Bounds on the spin states of ions of spin 1/2 and 1 joined by two ligands at 90°

The cluster has seven orbitals and 11 electrons, with model parameters in eV:
- ion A: orbital d₁ at ε = 1; U = 4
- ligands L and M: orbitals x and y at ε = −6; U = 3, J = 0.6
- ion B: orbitals d₁ and d₂ at ε = −1.4; U = 4, J = 0.8
Each atom has Σ εᵢnᵢ + U Σ nᵢ↑nᵢ↓, plus Kanamori's (U − 5J/2)nᵢnⱼ − 2J Sᵢ·Sⱼ + J(c†ᵢ↑c†ᵢ↓cⱼ↓cⱼ↑ + h.c.) for each pair of its orbitals. The hopping −t Σσ (c†ᵢσ cⱼσ + h.c.) has t = 0.85 for A(d₁)–L(x), A(d₁)–L(y), B(d₁)–L(y), A(d₁)–M(x), A(d₁)–M(y) and B(d₁)–M(y); t = −0.85 for B(d₁)–L(x) and B(d₁)–M(x).

E(S) is this finite model's lowest energy with total spin S, measured from −24.2 eV, the rounded minimum without hopping. Which spin is lowest, and how much of the Hilbert space does a proof need?

Bounds are rounded outwards (lower ones down, upper ones up, after a tiny safety margin that can shift even round values). Differences and percentages come from the printed numbers.

Write n(s) for an atom with n electrons and spin s. The atomic multiplets used below are
- A: 0(0) at 0; 1(1/2) at 1; 2(0) at 6
- L and M: 2(1) at −10.8; 2(0) at −9.6 and −8.4; 3(1/2) at −12; 4(0) at −12
- B: 1(1/2) at −1.4; 2(1) at −1.2; 2(0) at 0.4; 3(1/2) at 3.8

Sort the states of spin S into classes by the multiplet on each atom, merging classes that differ by a symmetry of the bond pattern. If a state's parts have lengths xₖ, then ⟨H⟩ ≥ Σ fₖxₖ² − 2Σ τₖₗxₖxₗ, where fₖ is class k's atomic energy and τₖₗ, for l < k, is the norm of the hopping between two classes. So this comparison matrix's lowest eigenvalue bounds E(S) from below. H also conserves the parity of the electron count in each of {A(d₁), L(x), L(y), M(x), M(y), B(d₁)} and B(d₂), so each parity sector can have its own matrix, and E(S) is at least the least of their bounds. Numerically a lowest state lies in (even, odd) for S = 1/2 and 3/2. There the matrix has 11 classes for S = 1/2 and five classes for S = 3/2.

class | A L M B | f | τ to earlier rows, S = 1/2 | τ to earlier rows, S = 3/2 | x² at the bound, S = 3/2 | true weight
1 | 1(1/2) 4(0) 4(0) 2(1) | 0 | – | – | 0.821 | 0.836
2 | 1(1/2) 4(0) 4(0) 2(0) | 1.6 | – | no such state | – | –
3 | 0(0) 4(0) 4(0) 3(1/2) | 4 | – | no such state | – | –
4 | 2(0) 4(0) 4(0) 1(1/2) | 4.8 | – | no such state | – | –
5 | 1(1/2) 4(0) 3(1/2) 3(1/2) | 5 | 1.70 to 1, 1.70 to 2, 2.40 to 3 | 1.70 to 1 | 0.084 | 0.079
6 | 2(0) 4(0) 3(1/2) 2(1) | 5 | 1.70 to 1, 2.08 to 4 | 1.70 to 1 | 0.084 | 0.078
7 | 2(0) 4(0) 3(1/2) 2(0) | 6.6 | 1.70 to 2, 1.20 to 4 | no such state | – | –
8 | 2(0) 3(1/2) 3(1/2) 3(1/2) | 10 | 1.70 to 5, 1.47 to 6, 1.47 to 7 | 1.70 to 5, 1.70 to 6 | 0.008 | 0.004
9 | 2(0) 4(0) 2(1) 3(1/2) | 11.2 | 1.20 to 5, 0.601 to 6, 1.04 to 7 | 1.20 to 5, 1.20 to 6 | 0.003 | 0.003
10 | 2(0) 4(0) 2(0) 3(1/2) | 12.4 | 1.20 to 5, 1.04 to 6, 0.601 to 7 | no such state | – | –
11 | 2(0) 4(0) 2(0) 3(1/2) | 13.6 | 1.20 to 5, 1.04 to 6, 0.601 to 7 | no such state | – | –

With their entries unrounded, the matrices' lowest eigenvalues are at least −1.5155 and −1.0849. Next, keep all states below a cut in f. Alone they give an upper bound. Keeping their coupling to the rest, whose own block is replaced by floors from its comparison matrix, gives a lower bound. For S = 3/2 the cuts keep 1, 1, 13, 13 and 31 of 35 states. The last row is a verified diagonalization, and the others took 0.2 s in all.

method | E(1/2) | E(3/2)
classes by charge alone | ≥ −1.9043 | ≥ −1.1197
classes by multiplet | ≥ −1.8357 | ≥ −1.1197
classes by multiplet and parity | ≥ −1.5155 | ≥ −1.0849
cut at 1 eV | [−1.516, 0.001] | [−1.085, 0.001]
cut at 3 eV | [−1.516, 0.001] | [−1.085, 0.001]
cut at 6 eV | [−1.0505, −0.9684] | [−1.0425, −0.9684]
cut at 10 eV | [−1.0400, −0.9684] | [−1.0425, −0.9684]
cut at 16 eV | [−1.0400, −1.0399] | [−1.0425, −1.0424]
all states | [−1.03997, −1.03996] | [−1.04245, −1.04244]

For S = 3/2 the multiplet bound in the sector shown misses the last row's upper end by 0.04246 eV, or 4.1% of |E(3/2)|, which measures the gain from hopping. Making the true state's couplings between classes all negative changes nothing, so the slack comes from its parts not attaining the norms and floors. The ground state is a quartet, and the doublet is 2.47 to 2.49 meV higher. Given its upper bound, the rows down to the cut at 10 eV already exclude the other spin shown. Comparing the bounds by multiplet and parity with each other would wrongly favour S = 1/2.

With every hopping scaled, the bound by multiplet and parity and a numerical eigenvector give these brackets.

factor | E(1/2) | E(3/2) | width/|E(3/2)|
0.25 | [−0.0741, −0.0716] | [−0.07197, −0.07170] | 0.38%
0.5 | [−0.318, −0.280] | [−0.2844, −0.2807] | 1.3%
1.5 | [−3.526, −2.122] | [−2.271, −2.129] | 6.7%
2 | [−6.243, −3.645] | [−3.705, −3.417] | 8.4%